Lower bounds from smaller clusters, for charges (+5, −1, −2, −2) of masses (1, 1, 1, 1) in a plane

Four point charges move in a continuous plane, with H = Σ pᵢ²/2mᵢ + Σᵢ<ⱼ qᵢqⱼ/rᵢⱼ and ħ = 1. Particles 1 to 4 have charges +5, −1, −2, −2 and masses 1, 1, 1, 1. E is the bottom of the spectrum, at zero total momentum, with identical particles symmetric in space. Labels such as 12 name groups of particles. Bound E by splitting H.

Bounds are rounded outwards (lower ones down, upper ones up). Gaps, and percentages of them, come from the printed numbers.

If H is split into pieces, E is at least the sum of their ground energies. An attraction −g/r with kinetic energy νk²/2, where the momentum k is conjugate to the separation, has the ground energy −2g²/ν. An isolated pair has ν = 1/mᵢ + 1/mⱼ:
attracting pairs | g | ν | energy alone
12 | 5 | 2 | −25
13, 14 | 10 | 2 | −100

Drop the repulsions (23, 24, 34) and divide each particle's kinetic energy equally among its attractions. Rounded down, the pairs get ν₁₂ = ν₁₃ = ν₁₄ = 4/3, so E ≥ −2[25/(4/3) + 2 × 100/(4/3)] = −337.50. Better, particle 1 gives 0.5 to 13 and 0.5 to 14. Then ν₁₂ = 1; ν₁₃ = ν₁₄ = 1.5, and E ≥ −2[25/1 + 2 × 100/1.5] ≥ −316.67.

At zero total momentum p₁ can be eliminated, and any combination Σcₙpₙ with cⱼ − cᵢ = 1 (and c₁ = 0) is conjugate to the separation of i and j. A semidefinite program picks
k₁₂ = p₂ + 0.122p₃ + 0.122p₄, ν₁₂ = 1.554
k₁₃ = 0.347p₂ + p₃ + 0.264p₄, ν₁₃ = 1.846
k₁₄ = 0.347p₂ + 0.264p₃ + p₄, ν₁₄ = 1.846
To three decimals, Σνk² is 1.999p₂² + 1.998p₃² + 1.998p₄² + 1.999p₂·p₃ + 1.999p₂·p₄ + 1.996p₃·p₄, and twice the kinetic energy is 2p₂² + 2p₃² + 2p₄² + 2p₂·p₃ + 2p₂·p₄ + 2p₃·p₄. Unrounded, the latter minus the former is positive semidefinite. So E ≥ −2[25/1.554 + 2 × 100/1.846] ≥ −248.86.

A triple can also keep part of a repulsion. Each takes a positive part of the kinetic form, which fixes its three ν (rounded here, with their shares of the isolated values; the rest of each is spent in triples that lack that pair). Its energy is at least inf (hφ)/φ for its Hamiltonian h and any φ > 0 (Barta). Here log φ is a polynomial of 255 terms in compactified distances, and Bernstein expansions verify the infimum. With optimized shares:
123 (and likewise 124): potential −2.5/r₁₂ − 2.1/r₁₃ + 2/r₂₃, with ν₁₂ = 0.8645 (43%), ν₁₃ = 0.4369 (22%), ν₂₃ = 0.5884 (29%). Its pair 13 alone would have −20.19, and the triple is above −22.251.
134: potential −7.9/r₁₃ − 7.9/r₁₄ + 4/r₃₄, with ν₁₃ = 1.553 (78%), ν₁₄ = 1.553 (78%), ν₃₄ = 1.362 (68%). Its pair 13 alone would have −80.37, and the triple is above −122.203.
So E ≥ −2 × 22.251 − 122.203 ≥ −166.71.

From above, 200 correlated Gaussians give E ≤ −163.66, in ball arithmetic. Relative to that energy:
pieces | E ≥ | gap | seconds
pairs, equal shares | −337.50 | 106% | –
pairs, tuned shares | −316.67 | 93% | –
pairs, mixed momenta | −248.86 | 52% | 0.02
triples | −166.71 | 1.9% | 68
Thus −166.71 ≤ E ≤ −163.66, from the row for triples. Triples close 96% of the gap that pairs leave.

The rest is uncertified. The triples' own trial energies add up to −165.53, so up to about 39% of their gap comes from bounding them, and the rest from the splitting. With the repulsions dropped, the best triples would give about −245. In the Gaussian state the repulsion is 17.0 (23, 24) and 41.6 (34), or 69% of the pairs' gap of 85.20. Each triple's mean in that state exceeds its bound. The last column is the loss, relative to |E|, of the best splitting without that triple and its copies.
triple | mean | excess, over all copies | loss without it
123 (×2) | −21.268 | 1.966 | 18%
134 | −121.131 | 1.072 | 31%

The relaxations' optimal ⟨1/r⟩, beside the Gaussian state's:
pairs | coupling | pairs' optimum | triples' optimum | Gaussians
12 | −5 | 12.9 | 6.1 | 5.01
13, 14 | −10 | 21.7 | 18 | 18.0
23, 24 | +2 | dropped | 4.4 | 4.24
34 | +4 | dropped | 10 | 10.4